A renormalized lower bound for the spin-½ Ising chain with a field along z and a field along x

Each site n ∈ ℤ has a spin Sₙ of length ½ (ħ = 1), and

H = Σₙ [SˣₙSˣₙ₊₁ − 0.5 (Sᶻₙ + Sˣₙ)].

Bound the ground-state energy per site, e, by consistent marginals that a matrix-product tensor compresses.

Bounds are rounded outwards (lower ones down, upper ones up). Gaps come from the printed numbers.

Take the matrix-product state with A(↑) = [[25, 1], [−1, −12]] and A(↓) = [[3, −12], [12, 1]]. On the entries 11, 12, 22 of a symmetric M, its transfer map M → ΣAMAᵀ is [[634, −22, 145], [11, −442, −24], [145, 48, 145]], with leading eigenvalue 673.73. Contracting with the left and right fixed points [[0.785, −0.003], [−0.003, 0.215]] and [[0.785, 0.003], [0.003, 0.215]] (shown rounded) gives ⟨SˣₙSˣₙ₊₁⟩ = −0.1055, ⟨Sᶻₙ⟩ = 0.3790 and ⟨Sˣₙ⟩ = 0.0895, so e ≤ −0.3397. Bond dimension χ = 16 gives e ≤ −0.340179. The best product state found has −0.327254, which puts the correlation energy at about 0.012925. Gaps to −0.340179, in brackets below, are fractions of that.

Minimizing the energy over density matrices of a window whose left and right marginals agree gives e ≥ −0.371 on 2 sites (238%), −0.353 on 3 (99%), −0.3460 on 4 (45%), −0.3432 on 5 (23%), −0.3422 on 6 (16%) and −0.3413 on 7 (8.7%), the last in 3 s.

Beyond six sites, keep only ω = (1⊗W⊗1)ρ(1⊗W⊗1)ᵀ, of side 4χ², where W sends the inner spins to the product of their matrices: ↑↑ → [[624, 13], [−13, 143]], ↑↓ → [[87, −299], [−147, 0]], ↓↑ → [[87, 147], [299, 0]], ↓↓ → [[−135, −48], [48, −143]], and so on. If R and L multiply in one more spin's matrix on the right and on the left, the next length's ω′ ⪰ 0 has tr_right ω′ = (1⊗R)ω(1⊗R)ᵀ and tr_left ω′ = (L⊗1)ω(L⊗1)ᵀ. The true state meets all these conditions whatever the tensor, so each entry below is a lower bound on e. A column ends when it stalls, closes the gap or reaches a preset length.

sites | side of ρ | the tensor above | a χ = 3 tensor with energy −0.340151 | a χ = 4 tensor with energy −0.340178
8 | 256 | −0.34103 (6.6%), 0.2 s | −0.34103 (6.6%), 0.7 s | −0.34103 (6.6%), 4 s
12 | 4096 | −0.34041 (1.8%), 0.3 s | −0.34039 (1.6%), 2 s | −0.34039 (1.6%), 12 s
16 | 65536 | −0.340277 (0.76%), 0.5 s | −0.340239 (0.46%), 3 s | −0.340239 (0.46%), 21 s
24 | 2²⁴ | −0.340244 (0.50%), 0.6 s | −0.340187 (0.062%), 4 s | −0.340186 (0.054%), 60 s
32 | 2³² | −0.340243 (0.50%), 0.9 s | −0.340182 (0.023%), 6 s | not run

Compression leaves a gap of 0.000003 at best in this table, 374 times smaller than the 0.001121 of seven full sites. A random χ = 2 tensor gives −0.34062 (3.4%) on 12 sites. Altogether −0.340182 ≤ e ≤ −0.340179. The lower bound comes from the table's entry for 32 sites and χ = 3, and the upper from the state with χ = 16, by separate certificates that are not printed.

uncertified mean | optimum on 32 sites, χ = 3 | a trial state of large χ
SˣₙSˣₙ₊₁ | −0.0990 | −0.0989
Sᶻₙ | 0.3834 | 0.3834
Sˣₙ | 0.0990 | 0.0990